Bound states of a network with six attractive vertices and four leads

The wires are AB, AJ, BE, DE, EG, HJ of length 1; AC, CD, CF, EK, FI, GH, IJ, IK of length 2. Half-infinite leads start at E (three of them) and H. A continuous ψ has the energy ∫ψ′² + Σαψ(vertex)², with α = −2 at B, D and K; α = −1 at E, F and G; α = 0 at A, C, H, I and J. Count the levels λ = −κ² below the continuum, and bound them.

Bounds on λ and κ are rounded outwards (lower ones down, upper ones up), and for the supersolution κ coth κℓ is rounded down and κ/sinh κℓ up. Percentages and factors come from the printed bounds, and are rounded up.

For given vertex values, named after the vertices, the least energy is approached with ψ linear on the wires and nearly constant on the leads:

5A²/2 + 3C²/2 − D²/2 + 5E²/2 + G²/2 + 3H²/2 + 3I²/2 + 5J²/2 − K² − 2AB − AC − 2AJ − 2BE − CD − CF − 2DE − 2EG − EK − FI − GH − 2HJ − IJ − IK
= −(1/2)(D + C + 2E)² + (1/2)(G − 2E − H)² + (H − E − J)² − (K + E/2 + I/2)² + (5/2)(A − 2B/5 − C/5 − 2J/5)² − (2/5)(B + C/2 + 5E/2 + J)² + (3/2)(J − I/3)² + 2(C + 3E/4 − F/4)² + (25/8)(E + 3F/25 + 2I/25)² − (17/100)(F + 53I/17)² + (164/51)I².

With four negative squares, there are exactly four negative levels.

Cutting every wire at its midpoint lowers all levels, and forcing ψ = 0 at a vertex's neighbours raises the lowest. Either way, each attractive vertex is left at the centre of a star, whose κ solves one equation.

vertex | cut star | pinned star
B | κ[2 tanh(κ/2)] = 2, κ ≤ 1.544 | unbound: Σ1/ℓ = 2 ≥ 2
D | κ[tanh(κ/2) + tanh(κ)] = 2, κ ≤ 1.362 | κ[coth(κ) + coth(2κ)] = 2, κ ≥ 0.742
E | κ[3 + 3 tanh(κ/2) + tanh(κ)] = 1, κ ≤ 0.273 | unbound: Σ1/ℓ = 7/2 ≥ 1
F | κ[2 tanh(κ)] = 1, κ ≤ 0.772 | unbound: Σ1/ℓ = 1 ≥ 1
G | κ[tanh(κ/2) + tanh(κ)] = 1, κ ≤ 0.888 | unbound: Σ1/ℓ = 3/2 ≥ 1
K | κ[2 tanh(κ)] = 2, κ ≤ 1.2 | κ[2 coth(2κ)] = 2, κ ≥ 0.957

So −2.39 ≤ λ₁ ≤ −0.915.

For given vertex values, the least energy plus κ²∫ψ² is a quadratic form. Its matrix Q has the diagonal α + κ×(leads) + Σκ coth κℓ and the off-diagonals −κ/sinh κℓ. At κ = 1, (κ coth κℓ, κ/sinh κℓ) is (1.313, 0.851) for ℓ = 1; (1.037, 0.276) for ℓ = 2. Rounded down and applied to (6, 20, 3, 22, 8, 3, 6, 2, 5, 3, 50), Q gives

A: 3.663×6 − 0.851×(20 + 3) − 0.276×3 = 1.577
B: 0.626×20 − 0.851×(6 + 8) = 0.606
C: 3.111×3 − 0.276×(6 + 22 + 3) = 0.777
D: 0.350×22 − 0.276×3 − 0.851×8 = 0.064
E: 6.976×8 − 0.851×(20 + 22 + 6) − 0.276×50 = 1.16
F: 1.074×3 − 0.276×(3 + 5) = 1.014
G: 1.350×6 − 0.851×8 − 0.276×2 = 0.74
H: 3.350×2 − 0.276×6 − 0.851×3 = 2.491
I: 3.111×5 − 0.276×(3 + 3 + 50) = 0.099
J: 3.663×3 − 0.851×(6 + 2) − 0.276×5 = 2.801
K: 0.074×50 − 0.276×(8 + 5) = 0.112

Such a positive vector with no negative row (a supersolution) makes Q positive semidefinite, so λ₁ ≥ −1. In general Q has one negative pivot for each level below −κ². Take the pivots from A to K.

At κ = 0.994 they are 3.65, 0.420, 3.06, 0.316, 2.84, 1.03, 1.09, 3.26, 3.02, 3.01, 0.0020, and at 0.993 the negative one is K's −0.00040, so −0.9881 ≤ λ₁ ≤ −0.9860.
At κ = 0.915 they are 3.49, 0.311, 2.85, 0.196, −0.052, 1.43, 10.3, 3.13, 2.79, 3.62, 0.0023, and at 0.914 the negative ones are E's −0.11 and K's −0.0056, so −0.8373 ≤ λ₂ ≤ −0.8353.
At κ = 0.721 they are 3.14, 0.067, 2.21, −0.085, 7.58, 0.553, 0.854, 2.54, 2.18, −0.033, 0.835, and at 0.72 the negative ones are D's −0.087, J's −0.23 and K's −0.25, so −0.5199 ≤ λ₃ ≤ −0.5184.
At κ = 0.407 they are 2.72, −0.239, 1.85, −0.448, 9.19, 0.116, 0.545, 1.70, 0.026, −10.8, 0.110, and at 0.406 the negative ones are B's −0.24, D's −0.45, J's −100 and K's −0.041, so −0.16565 ≤ λ₄ ≤ −0.16483.

Against those upper bounds, κ² of the deepest cut stars overstates the binding energies by at most a factor of 2.5, a factor of 2.3, a factor of 2.8 and a factor of 4.8, and the supersolution, with κ set just above the numerical ground state's, overstates the first by at most 1.5%.

With R the inverse of the zero-energy form's matrix, changing one α by −1/Rᵥᵥ makes that form singular, and a level passes through zero.

vertex | α | Rᵥᵥ | the count becomes
A | 0 | 43/164 | 5 for α < −164/43 ≈ −3.81
B | −2 | −43/164 | 3 for α ≥ 78/43 ≈ 1.81
C | 0 | 51/164 | 5 for α < −164/51 ≈ −3.22
D | −2 | −165/164 | 3 for α ≥ −166/165 ≈ −1.01
E | −1 | 43/164 | 5 for α < −207/43 ≈ −4.81
F | −1 | −469/164 | 3 for α ≥ −305/469 ≈ −0.650
G | −1 | 256/41 | 5 for α < −297/256 ≈ −1.16
H | 0 | 83/41 | 5 for α < −41/83 ≈ −0.494
I | 0 | 51/164 | 5 for α < −164/51 ≈ −3.22
J | 0 | 115/164 | 5 for α < −164/115 ≈ −1.43
K | −2 | −133/164 | 3 for α ≥ −102/133 ≈ −0.767